The order of the low levels of He₄⁶⁺ (T shape, R = 1.25 bohr)

Two electrons move in the continuum around fixed nuclei: He(2), He(3) and He(4) are each a distance R from He(1), with He(2) and He(3) opposite and He(4) at right angles to them, where R = 1.25. In atomic units Ĥ = h₁ + h₂ + 1/r₁₂, with h = −∇²/2 − 2/r_He(1) − 2/r_He(2) − 2/r_He(3) − 2/r_He(4). Energies omit the nuclear repulsion, 3·4/1.25 + 2·4/1.768 + 4/2.5 ≈ 15.725. The point group is C2v, with He(1) at (0, 0, −0.31), He(2) at (0, 1.25, −0.31), He(3) at (0, −1.25, −0.31) and He(4) at (0, 0, 0.94). Levels are numbered 1¹A₁, 2¹A₁, … in each sector. How much of their order can be proved?

Bounds are rounded outwards (lower ones down, upper ones up). Gaps come from the printed numbers.

The states of h below −2.52 are counted by the eigenvalues above 1 of its Birman–Schwinger kernel. Expanding that in 1540 Sturmians, with a bound on the rest, shows that eigenvalue number 13 is at most 0.969, so there are only 12: 6×a₁ + 3×b₂ + 2×b₁ + a₂. Gaussian orbitals |i⟩ approximate those, and 2×b₂ + 2×b₁ + 3×a₁ + a₂ more allow for correlation. Bounds on their residuals prove h ≥ Σ eᵢ|i⟩⟨i| − 2.52(1 − P), where P projects on all 20. These are the main ones used below, with their radius about the centre of charge, their mean inverse distance from each kind of centre (which shows where they sit) and their e:

orbital | √⟨r²⟩ | ⟨1/r_He(1)⟩ | ⟨1/r_He(2)⟩ | ⟨1/r_He(4)⟩ | e
1a₁ | 0.854 | 1.84 | 0.84 | 1.04 | −7.005
1b₂ | 1.33 | 0.89 | 1.28 | 0.63 | −5.534
2a₁ | 1.17 | 0.99 | 0.70 | 1.89 | −5.378
3a₁ | 1.41 | 1.26 | 1.19 | 0.63 | −4.646
1b₁ | 1.4 | 0.90 | 0.64 | 0.74 | −4.000
4a₁ | 1.7 | 0.84 | 0.62 | 0.69 | −3.313

Without repulsion a configuration has its bare energy, the sum of its e. A state with an electron outside P is only known to lie above −7.005 − 2.52 = −9.525, a ceiling on every bound from these orbitals. Bazley's projection restores part of the repulsion: by Cauchy–Schwarz, 1/r₁₂ is at least the operator that is (Q r₁₂ Q)⁻¹ on a set Q of configurations and 0 elsewhere, so that replacement lowers every level. Here Q holds all 400 products, and the true Ĥ in the same space gives upper bounds (18 s). Each gap is relative to the level's distance below the one-electron ion at −7.003.

level | leading configuration (uncertified) | its bare energy | lower | upper | gap
1¹A₁ | (1a₁)² 96% | −7.005 − 7.005 = −14.010 | −12.964 | −12.898 | 1.1%
1³B₂ | 1a₁ 1b₂ 99% | −7.005 − 5.534 = −12.539 | −11.886 | −11.866 | 0.41%
1³A₁ | 1a₁ 2a₁ 99% | −7.005 − 5.378 = −12.383 | −11.682 | −11.659 | 0.49%
1¹B₂ | 1a₁ 1b₂ 97% | −7.005 − 5.534 = −12.539 | −11.668 | −11.595 | 1.6%
2¹A₁ | 1a₁ 2a₁ 91% | −7.005 − 5.378 = −12.383 | −11.446 | −11.375 | 1.6%
2³A₁ | 1a₁ 3a₁ over 99% | −7.005 − 4.646 = −11.651 | −10.978 | −10.932 | 1.2%
3¹A₁ | 1a₁ 3a₁ 77% | −7.005 − 4.646 = −11.651 | −10.807 | −10.694 | 3.1%
2³B₂ | 1b₂ 2a₁ 98% | −5.534 − 5.378 = −10.912 | −10.322 | −10.303 | 0.58%
1³B₁ | 1a₁ 1b₁ 99% | −7.005 − 4.000 = −11.005 | −10.319 | −10.295 | 0.73%
4¹A₁ | (1b₂)² 75% | −5.534 − 5.534 = −11.068 | −10.260 | −10.145 | 3.7%
2¹B₂ | 1b₂ 2a₁ 92% | −5.534 − 5.378 = −10.912 | −10.247 | −10.206 | 1.3%
1¹B₁ | 1a₁ 1b₁ 97% | −7.005 − 4.000 = −11.005 | −10.199 | −10.145 | 1.7%
5¹A₁ | (2a₁)² 69% | −5.378 − 5.378 = −10.756 | −9.848 | −9.752 | 3.5%
3³A₁ | 1a₁ 4a₁ 98% | −7.005 − 3.313 = −10.318 | −9.712 | −9.676 | 1.3%

The same calculation puts every other level at −9.663 or above, so exactly 8·1 + 6·3 = 26 states lie lower, counting each level's spin and spatial degeneracy. The proved order is 1¹A₁ < 1³B₂ < {1³A₁, 1¹B₂} < 2¹A₁ < 2³A₁ < 3¹A₁ < {2³B₂, 1³B₁} < {4¹A₁, 2¹B₂, 1¹B₁} < 5¹A₁ < 3³A₁, with chains of overlapping enclosures in braces. Within braces, 2¹B₂ lies below 1¹B₁. Repulsion puts 2³B₂ below 4¹A₁, although 1b₂ 2a₁ starts 0.156 above (1b₂)².

Separate Temple–Lehmann bounds with correlated Gaussians narrow 1¹A₁ to [−12.905657, −12.905543], 1³B₂ to [−11.8681532, −11.8680599], 1³A₁ to [−11.661810, −11.661469] and 2³A₁ to [−10.9412, −10.9400].

Where one configuration makes up at least half of both a triplet and a singlet of the same symmetry, the best of these enclosures test Hund's rule. The means are those of the pure configuration in each spin:

configuration | levels | ⟨r₁₂⟩ | ⟨1/r₁₂⟩ | singlet − triplet | lower level
1a₁ 1b₂ | 1³B₂, 1¹B₂ | 1.66, 1.26 | 0.689, 1.01 | [0.2000599, 0.2731532] | triplet
1a₁ 2a₁ | 1³A₁, 2¹A₁ | 1.54, 1.18 | 0.736, 1.13 | [0.215469, 0.286810] | triplet
1a₁ 3a₁ | 2³A₁, 3¹A₁ | 1.56, 1.45 | 0.724, 1.05 | [0.1330, 0.2472] | triplet
1b₂ 2a₁ | 2³B₂, 2¹B₂ | 1.80, 1.66 | 0.623, 0.763 | [0.056, 0.116] | triplet
1a₁ 1b₁ | 1³B₁, 1¹B₁ | 1.59, 1.39 | 0.731, 0.925 | [0.096, 0.174] | triplet